Casimir inequalities for a spin-(½, ½, 1) Heisenberg strip with three sites, one square and five hexagons per cell

Each cell n ∈ ℤ has spins aₙ, bₙ and cₙ of lengths ½, ½ and 1 (ħ = 1), and

H = Σₙ [aₙ·bₙ + aₙ·aₙ₊₁ + bₙ·bₙ₊₁ + bₙ·cₙ₊₁ + cₙ·aₙ₊₂].

Bound the ground-state energy per cell, e, in exact rationals by adding angular momenta.

Bounds and percentage ranges are rounded outwards (lower ends down, upper ends up). The gap and percentages come from the printed bounds.

Averaged over n, let x = ⟨aₙ·bₙ⟩, y = ⟨aₙ·aₙ₊₁ + bₙ·bₙ₊₁⟩/2 and z = ⟨bₙ·cₙ₊₁ + cₙ·aₙ₊₂⟩/2, so that e = x + 2y + 2z. A block here is two groups of spins, with one coupling inside each and one between them. The pairs in a group of total length A add up to [A(A + 1) − Σs(s + 1)]/2, and groups of lengths A ≥ B have a scalar product in [−B(A + 1), AB]. A block's lowest level, averaged over its images under the lattice's symmetries, is a linear inequality on the means, and a linear program combines these.

Single bonds give x ≥ −3/4, y ≥ −3/4 and z ≥ −1, so e ≥ −3/4 − 3/2 − 2 = −17/4 = −4.25.

Blocks of three spins:
- b₁·(a₁ + c₂) ≥ −½×(3/2 + 1), so x + z ≥ −5/4 (the last optimum had −7/4).
- a₂·(a₁ + a₃) ≥ −½×(1 + 1), so y ≥ −1/2 (was −3/4).
- b₁·(b₂ + c₂) ≥ −½×(3/2 + 1), so y + z ≥ −5/4 (was −7/4).
Then e = (x + z) + y + (y + z) ≥ −5/4 − 1/2 − 5/4 = −3. An optimal point is x = −1/2, y = −1/2, z = −3/4.

Blocks of four spins:
- b₂·(b₁ + b₃ + c₃) ≥ −½×(2 + 1), so 2y + z ≥ −3/2 (was −7/4).
Then e = (x + z) + (2y + z) ≥ −5/4 − 3/2 = −11/4 = −2.75. An optimal point is x = −1/4, y = −1/4, z = −1. Such blocks of five or six gain nothing in x, y and z alone.

All two-group blocks of up to six among nine consecutive spins (ordered a₁, b₁, c₁, a₂, …), with 16 unknowns, stay at −11/4.

From above, take products of blocks in which two groups at full length are coupled to their least total spin. The projection theorem gives the moments, and a bond between blocks has their product. Periods of 1, 2 and 3 cells were searched.
- Single spins, repeated every two cells: point a₁, b₂, c₂ up and b₁, c₁, a₂ down. Then x = −1/4, y = −1/4 and z = −1/2, so e ≤ −7/4 = −1.75.
- Pairs: nothing lower was found.
- Up to five spins, repeated every cell: couple b₁ + a₄ (spin 1) with c₂ to a singlet, so that, for example, ⟨b₁·c₂⟩ = −1. Then x = 0, y = 0 and z = −1, so e ≤ −2.

Numerically, locally translation-invariant density matrices on 9 spins certify e ≥ −2.451 (0.7 s for the best cluster tried), and a matrix-product state of bond dimension 32 certifies e ≤ −2.352 (2 s). The gap between the rational bounds −11/4 and −2 is 0.750, about 32% of |e| ≈ 2.352. By the numerical bounds, the rational lower bound's own error is 39 to 54% of that gap.

The matrix-product state has x = −0.241, y = −0.252 and z = −0.803 (uncertified). Its excess over −11/4 is the sum of each inequality's slack times its multiplier:

inequality | slack | multiplier | product
x + z ≥ −5/4 | 0.206 | 1 | 0.206
2y + z ≥ −3/2 | 0.193 | 1 | 0.193

These products, from the rounded means, add up to 0.399.

With coupling J on the z bonds, e = x + 2y + 2Jz. Other blocks then matter too:
- a₂·(a₁ + b₂ + a₃) ≥ −½×(3/2 + 1), so x + 2y ≥ −5/4.
- b₂·(b₁ + a₂ + b₃ + c₃) ≥ −½×(5/2 + 1), so x + 2y + z ≥ −7/4.

J | optimal x, y, z | e ≥
0 to 1/2 | −3/4, −1/4, −1/2 | −5/4 − J
1/2 to 4 | −1/4, −1/4, −1 | −3/4 − 2J